The dipole moment μ_z of aminoborane from density matrices under an energy cap

Aminoborane, H₂BNH₂, has the twofold axis z pointing from B to N, and its two ends twisted by τ from the planar (yz) form. It has B–H = 1.21 Å, B–N = 1.39 Å, N–H′ = 1.01 Å, ∠HBN = 119°, ∠H′NB = 123° and τ = 0°. Ĥ is the Coulomb Hamiltonian of 8 electrons (8 more are frozen) in 8 orbitals: 1b₂² 5a₁² 2b₂² 1b₁² of Hartree–Fock (RHF) in cc-pVDZ, and the lowest 4 of the 6 virtual combinations closest to the STO-3G space. Its rounded integrals define a finite-basis problem, not the continuum one. Energies are in mEh, with totals counted from E(RHF) = −81.499 Eh. The Fock levels are 1b₂ −680 (54% on N), 5a₁ −547 (39% on B), 2b₂ −456 (54% on H), 1b₁ −435 (84% on N), 2b₁ 295 (84% on B), 6a₁ 549 (54% on H′), 3b₂ 575 (43% on H′) and 7a₁ 644 (53% on B). Percentages are uncertified weights of orbitals on sets of like atoms and, below, of vectors in excitations i → a of the RHF determinant (only the largest are listed).

ψ is the lowest of 480 ¹A₁ states (in C₂v), and A is the dipole moment μ_z, Σqz over all charges q, about the centre of nuclear charge (in D). Operators are projected on these states. Enclose ⟨A⟩ in ψ by semidefinite programs over the 337 elements of the one- and two-electron density matrices, given the electron number N, the spin S and an upper bound U on the energy. Bounds are rounded outwards. Widths are taken from the printed bounds; other table entries, intermediate steps and diagnostics use unrounded values.

The one-electron matrix of A has the rounded eigenvalues −4.96, −4.77, −2.97, −0.91, 3.72, 3.94, 5.81, 6.27, and the frozen electrons add −4.67. Filling the unrounded ones from either end with 4 pairs gives A₋ = −31.9 ≤ A ≤ A₊ = 34.9. Shell by shell, RHF gives −4.666 (frozen electrons) − 2×3.373 (1b₂) + 2×3.945 (5a₁) + 2×4.829 (2b₂) − 2×2.113 (1b₁) ≈ 1.91. Every state has ⟨O†O⟩ ≥ 0 for O ~ aa (D), a†a† (Q) and a†a (G), and ⟨O†O + OO†⟩ ≥ 0 for aaa (T1) and a†aa (T2). For O ~ a†a that keep its spin and spatial symmetry, the eigenstate ψ also obeys 7 Brillouin equations ⟨[Ĥ, O]⟩ = 0 (B) and, being the lowest, stability, ⟨[O†, [Ĥ, O]]⟩ ≥ 0 (St). So ⟨A⟩ lies between the extremes of A over all density matrices that pass these tests and have ⟨Ĥ⟩ ≤ U; no gap is needed. With U = −26.92, from full CI, verified dual solutions give these intervals, whose widths are in units of 0.184, the distance from RHF's 1.910 to the uncertified true 2.094:
conditions | largest block | seconds | energy ≥ | ⟨A⟩ | width
D and occupations ≤ 2 | 15 | 0.42 | −2306 | [−15.9, 21.3] | 200
DQ | 15 | 0.56 | −97 | [−1.3, 5.6] | 38
DQG | 22 | 1.1 | −38 | [0.7, 3.5] | 15
DQG + B | 22 | 1.1 | −38 | [1.67, 2.62] | 5.2
DQG + T1 + T2 | 144 | 29 | −27.14 | [1.90, 2.29] | 2.1
DQG + T1 + T2 + B | 144 | 29 | −27.14 | [2.03, 2.17] | 0.76

B removes 66% of the DQG width. It cannot raise the energy bound, since the relaxed set is closed under orbital rotations. T1 and T2 take the distance from that bound to U from 11.08 to 0.22, for which a square-root law predicts a width of 2.8×√(0.22/11.08) ≈ 0.39; it is 0.39. Keeping occupations between 0 and 2, DQG + B gives [1.5, 2.8] without D, [1.5, 2.7] without Q and [0.2, 4.0] without G.

On states of this N and S, with the squares O†O sorted by O's spin, the DQG certificates read, with rounded multipliers, A − 0.7 ⪰ 0.0595(U − Ĥ) + squares, whose mean in ψ includes 56% from singlet G, 21% from triplet G and 8.2% from singlet D; and 3.5 − A ⪰ 0.0643(U − Ĥ) + squares, whose mean in ψ includes 60% from singlet G, 20% from triplet G and 9.0% from singlet D. DQG's extreme one-electron density matrices (uncertified) differ most in:
element | of A | at the minimum | in ψ | at the maximum
1b₁–2b₁ | 2.23 | −0.086 | 0.040 | 0.193
2b₂–3b₂ | 1.9 | −0.095 | −0.003 | 0.063
5a₁–6a₁ | 1.4 | −0.079 | −0.009 | 0.020
1b₂–3b₂ | 1.28 | −0.048 | −0.003 | 0.043
The minimum has |⟨[Ĥ, O]⟩| = 140 for the rotation of 2b₂ into 3b₂, and a violated doublet T2 condition, led by a†(6a₁) a(3b₂) a(1b₂). The maximum has |⟨[Ĥ, O]⟩| = 160 for the rotation of 1b₁ into 2b₁, and a violated doublet T2 condition, led by a†(2b₁) a(2b₁) a(1b₁).

Looser caps give these intervals, beside the extremes over genuine states under the same cap:
cap U | all ¹A₁ states (uncertified) | DQG | DQG + B | DQG + B + St
none | – | [−31.9, 34.9] | [−30.7, 34.2] | [−13.6, 17.2]
0 (RHF) | [0.04, 4.3] | [−0.4, 4.7] | [1.2, 3.3] | [1.2, 3.3]
−26.4 (CISD) | [1.80, 2.39] | [0.7, 3.5] | [1.66, 2.64] | [1.66, 2.64]
−26.92 (full CI) | [2.066, 2.123] | [0.7, 3.5] | [1.67, 2.62] | [1.67, 2.62]

Under the RHF cap, DQG + B gives a narrower interval than perfect knowledge of which density matrices belong to states would. With no cap, B and St leave 46% of DQG's interval, and B alone 97%. The RHF value, 1.9096, is first excluded by DQG + T1 + T2 + B, and that proves that correlation in this space raises ⟨A⟩ by 0.12 to 0.27 D. ⟨A⟩ is positive, as DQG is the first to prove.